Zero-range trimers of two identical ⁸⁸Sr bosons and one ⁸⁷Sr atom

Two identical ⁸⁸Sr bosons and one ⁸⁷Sr atom are at rest in the continuum, with orbital angular momentum L = 0. Units are such that ħ²/2m = 87/88 and 1. The ⁸⁸Sr–⁸⁷Sr pairs alone have zero-range s-wave forces, which act only while the third particle's wave number q is below Λ = 1. The scattering length is a = −50, −200, −3000, ∞, 5000, 200 or 20. Enclose the trimers' energies E = −B.

Bounds and ranges are rounded outwards (lower ends down, upper ends up), with λ rounded up. Percentage excesses come from the printed bounds.

Counting levels. Below the dimer threshold, the number of levels under −B equals the number of eigenvalues above 1 of the Skorniakov–Ter-Martirosian kernel K(q, q′) on 0 < q < Λ (Birman–Schwinger). With k = ħ²/2m, a pair ij and its spectator l have kinetic energy κp² + νq², where κ = kᵢ + kⱼ and ν = kₗ + kᵢkⱼ/κ, and d(q) is the pair's inverse scattering amplitude. Passing a particle k from a pair κ to a pair κ′ contributes w/(π sin φ) times the Legendre function Q₀(z) = artanh(1/z), where sin φ = k/√(κκ′) and w counts the exchanges:
⁸⁸Sr–⁸⁷Sr has κ = 175/88 and ν ≈ 1.486, so d(q) = √(0.7471q² + (88/175)B) − 1/a;
w = 1 and sin φ ≈ 0.5029 give K ≈ 0.6330 Q₀[((175/88)q² + (175/88)q′² + B)/(2qq′)]/√(d(q) d(q′)).
These decimals are rounded, and everything is calculated from the unrounded κ, ν and sin φ.

Scale invariance. At B = 1/a = 0 and without the cut-off, K multiplies q^(is − 1/2) by 2w sinh(φs)/[s sin 2φ cosh(πs/2)]. At s = 0 and φ ≈ 0.52690 this becomes 2wφ/sin 2φ, which is at most λ = 1.213. It falls to 1 at s₀ ∈ [0.41671, 0.41672], so when every a is infinite there is an Efimov tower, with energy ratios tending to exp(2π/s₀) ≈ 3.5×10⁶. Since Q₀ is positive and falls as B grows, Schur's test rules out levels below −B if d(q) ≥ λq√(ν/κ) for all q < Λ. Take a = 200, where the threshold is at B ≈ 4.972×10⁻⁵. The worst q is Λ, so B ≤ κ(λΛ√(ν/κ) + 1/a)² − νΛ² ≤ 0.722.

Sharper tests. A trace of K² or K⁴ below 1 also excludes levels. For two-sided bounds, K is interpolated at n Gauss points on each of about 10 panels (more at shallower depths). Analyticity bounds the error in the Hilbert–Schmidt norm by a δ ∝ 3⁻ⁿ, and no eigenvalue moves by more. For the lowest level:
test | B ≥ | B ≤ | its excess over the best lower bound | time
Schur's test | – | 0.722 | 3.1×10⁵% | <0.01 s
tr K² < 1 | – | 0.000878 | 276% | 0.05 s
tr K⁴ < 1 | – | 0.000287 | 23% | 0.06 s
n = 7, δ ≈ 0.16 | 7.0×10⁻⁵ | 0.0034 | 1354% | 0.06 s
n = 10, δ ≈ 0.0059 | 0.00021 | 0.00026 | 11% | 0.07 s
n = 14, δ ≈ 7.3×10⁻⁵ | 0.0002335 | 0.0002341 | 0.12% | 0.1 s
n = 19, δ ≈ 3.0×10⁻⁷ | 0.000233816 | 0.000233820 | 0.0017% | 0.2 s
At that level K's largest eigenvalues in size are about 1.000, 0.534, 0.245, 0.110 and 0.050; all but the 1 are slack in the traces. As the depth below threshold shrinks, the three highest eigenvalues rise (uncertified; the trace runs over all, unrounded):
depth | first | second | third | tr K²
0.02 | 0.6341 | 0.1737 | 0.0449 | 0.4344
0.002 | 0.8307 | 0.3419 | 0.1258 | 0.8253
0.0002 | 0.9938 | 0.5269 | 0.2401 | 1.337
2×10⁻⁵ | 1.211 | 0.7224 | 0.3682 | 2.166
2×10⁻⁶ | 1.508 | 0.8444 | 0.4503 | 3.257
2×10⁻⁸ | 1.795 | 0.9017 | 0.4929 | 4.361

The spectrum, with n = 19 (14 for the last column) and up to five levels. Depths are measured from the threshold.
a | threshold B | depths of the levels | any other is shallower than
−50 | 0 | none found | 1×10⁻¹¹
−200 | 0 | none found | 1×10⁻¹¹
−3000 | 0 | [5.669×10⁻⁶, 5.671×10⁻⁶] | 1×10⁻¹¹
∞ | 0 | [1.199×10⁻⁵, 1.200×10⁻⁵] | 1×10⁻¹¹
5000 | 7.955×10⁻⁸ | [1.638×10⁻⁵, 1.639×10⁻⁵]; [1.080×10⁻⁸, 1.081×10⁻⁸] | 1×10⁻¹¹
200 | 4.972×10⁻⁵ | [0.0001841, 0.0001842] | 5×10⁻⁹
20 | 0.004972 | [0.003730, 0.003731] | 5×10⁻⁷
At a = −3000 the trimer is Borromean, as no pair binds.